Casimir bounds for a Heisenberg magnet on a graph of eight sites and eight bonds

Site i has spin sᵢ and spin vector Sᵢ (ħ = 1). Enclose the lowest eigenvalue E₀ of
  (a) H = 3S₁·S₂ + 3S₁·S₃ + 2S₂·S₄ + 2S₃·S₅ + 2S₄·S₆ + 2S₅·S₆ + 3S₆·S₇ + 3S₇·S₈, with all spins 1
  (b) H = S₁·S₂ + S₁·S₃ + S₂·S₄ + S₃·S₅ + S₄·S₆ + S₅·S₆ + S₆·S₇ + S₇·S₈, with all spins 1
  (c) H = 2S₁·S₂ + 2S₁·S₃ + S₂·S₄ + S₃·S₅ + S₄·S₆ + S₅·S₆ + S₆·S₇ + S₇·S₈, with all spins 1/2
  (d) H = S₁·S₂ + S₁·S₃ + 4S₂·S₄ + 4S₃·S₅ + S₄·S₆ + S₅·S₆ + S₆·S₇ + S₇·S₈, with spin 3/2 on sites 1 and 7; 2 on sites 2, 3, 4, 5, 6 and 8

Bounds are rounded outwards (lower ones down, upper ones up). Percentages come from the rounded numbers as printed.

(a) Giving each term its own lowest eigenvalue, E₀ ≥ −40. Larger blocks can do better, and the addition of angular momenta solves some of them.

If the spins of two groups of sites add up to p ≥ q, the scalar product of their spin vectors is at least −q(p + 1). Allowing stars (a site with some of its neighbours), write H as the sum of the left sides in
  2S₇·S₈ ≥ −2·1·2 = −4
  S₁·(S₂ + S₃) ≥ −1·3 = −3
  2S₂·(S₁ + S₄) ≥ −2·1·3 = −6
  2S₃·(S₁ + S₅) ≥ −6
  2S₆·(S₄ + S₅ + S₇) ≥ −2·1·4 = −8
  S₇·(S₆ + S₈) ≥ −3
The shared terms add up: 2 + 1 = 3 for S₇·S₈, S₆·S₇; 1 + 2 = 3 for S₁·S₂, S₁·S₃. So E₀ ≥ −30.

For an upper bound, take the state with
  S₂ + S₃ + S₆ + S₈ (spin 4) and S₁ + S₄ + S₅ + S₇ (spin 4) coupled to spin 0, with scalar product −20
In a group of sites at its largest spin p, Sᵢ acts as sᵢ/p times the group's spin, and an inner bond gives sᵢsⱼ. This gives ⟨H⟩ = 3·(−5/4) + 3·(−5/4) + 2·(−5/4) + 2·(−5/4) + 2·(−5/4) + 2·(−5/4) + 3·(−5/4) + 3·(−5/4) = −25.

Hence −30 ≤ E₀ ≤ −25, a gap of 20% of the trial energy's depth below the spectrum's mean (at 0). Numerically (uncertified) E₀ ≈ −28.1757, so the upper bound has 64% of the slack.

(b) Term by term, E₀ ≥ −16.

Allowing stars, write H as the sum of the left sides in
  S₇·S₈ ≥ −1·2 = −2
  S₂·(S₁ + S₄) ≥ −3
  S₃·(S₁ + S₅) ≥ −3
  S₆·(S₄ + S₅ + S₇) ≥ −1·4 = −4
So E₀ ≥ −12.

For an upper bound, take the state with
  S₁ + S₄ + S₅ (spin 3) and S₂ + S₃ + S₆ (spin 3) coupled to spin 0, with scalar product −12
  the singlet S₇·S₈ = −2
A bond between separate factors of the state gives ⟨Sᵢᶻ⟩⟨Sⱼᶻ⟩. This gives ⟨H⟩ = −4/3 − 4/3 − 4/3 − 4/3 − 4/3 − 4/3 − 2 = −10.

Hence −12 ≤ E₀ ≤ −10, a gap of 20% of the trial energy's depth below the spectrum's mean (at 0). Numerically E₀ ≈ −11.2157, so the upper bound has 61% of the slack.

(c) Term by term, E₀ ≥ −15/2.

Allowing stars, write H as the sum of the left sides in
  S₇·S₈ ≥ −(1/2)·(3/2) = −3/4
  S₁·(S₂ + S₃) ≥ −(1/2)·2 = −1
  S₂·(S₁ + S₄) ≥ −1
  S₃·(S₁ + S₅) ≥ −1
  S₆·(S₄ + S₅ + S₇) ≥ −(1/2)·(5/2) = −5/4
Here 1 + 1 = 2 for S₁·S₂, S₁·S₃. So E₀ ≥ −5.

For an upper bound, take 3a + 3b − c, where a = (1,2)(3,5)(4,6)(7,8), b = (1,3)(2,4)(5,6)(7,8), c = (1,6)(2,5)(3,4)(7,8) are products of singlets (↑↓ − ↓↑)/√2. Between two of them, Sᵢ·Sⱼ is −3/4 or 3/4 times the overlap if their bonds link i to j in an odd or even number of steps, and otherwise 0. So
  ⟨a|H|a⟩ = (3/4)(−2 − 1 − 1 − 1) = −15/4
  ⟨a|b⟩ = 1/4, ⟨a|H|b⟩ = (3/16)(−2 − 2 − 1 − 1 − 1 − 1 − 1) = −27/16
  ⟨a|c⟩ = −1/4, ⟨a|H|c⟩ = (−3/16)(−2 − 2 − 1 − 1 − 1 − 1 − 1) = 27/16
  ⟨b|H|b⟩ = (3/4)(−2 − 1 − 1 − 1) = −15/4
  ⟨b|c⟩ = −1/4, ⟨b|H|c⟩ = (−3/16)(−2 − 2 − 1 − 1 − 1 − 1 − 1) = 27/16
  ⟨c|H|c⟩ = (3/4)(−1) = −3/4
and ⟨H⟩ = [9·(−15/4) + 18·(−27/16) − 6·(27/16) + 9·(−15/4) − 6·(27/16) − 3/4]/[9 + 18·(1/4) − 6·(−1/4) + 9 − 6·(−1/4) + 1] = −951/212 ≤ −4.4858.

Hence −5 ≤ E₀ ≤ −4.4858, a gap of 11% of the trial energy's depth below the spectrum's mean (at 0). Numerically E₀ ≈ −4.6129, so the lower bound has 75% of the slack.

(d) Term by term, E₀ ≥ −78.

Allowing stars, write H as the sum of the left sides in
  2S₂·S₄ ≥ −2·2·3 = −12
  2S₃·S₅ ≥ −12
  S₂·(S₁ + S₄) ≥ −2·(9/2) = −9
  S₃·(S₁ + S₅) ≥ −9
  S₄·(S₂ + S₆) ≥ −2·5 = −10
  S₅·(S₃ + S₆) ≥ −10
  S₇·(S₆ + S₈) ≥ −(3/2)·5 = −15/2
Here 2 + 1 + 1 = 4 for S₂·S₄, S₃·S₅. So E₀ ≥ −139/2 = −69.5.

For an upper bound, take the state with
  S₃ and S₁ + S₅ (spin 7/2) coupled to spin 3/2 down, with scalar product −9 and ⟨S₁ᶻ⟩ = −81/70, ⟨S₃ᶻ⟩ = 6/5, ⟨S₅ᶻ⟩ = −54/35
  S₄ and S₂ + S₆ (spin 4) coupled to spin 2 up, with scalar product −10 and ⟨S₂ᶻ⟩ = ⟨S₆ᶻ⟩ = 5/3, ⟨S₄ᶻ⟩ = −4/3
  S₇ᶻ = −3/2, S₈ᶻ = 2
The moments follow from a rule: if spins p and q are coupled to total spin S with Sᶻ = S, the first has the mean z component [S(S+1) + p(p+1) − q(q+1)]/(2S + 2). This gives ⟨H⟩ = (−81/70)·(5/3) − 27/7 + 4·(−5) + 4·(−36/7) − 5 + (−54/35)·(5/3) + (5/3)·(−3/2) + (−3/2)·2 = −416/7 ≤ −59.4285.

Hence −69.5 ≤ E₀ ≤ −59.4285, a gap of 17% of the trial energy's depth below the spectrum's mean (at 0).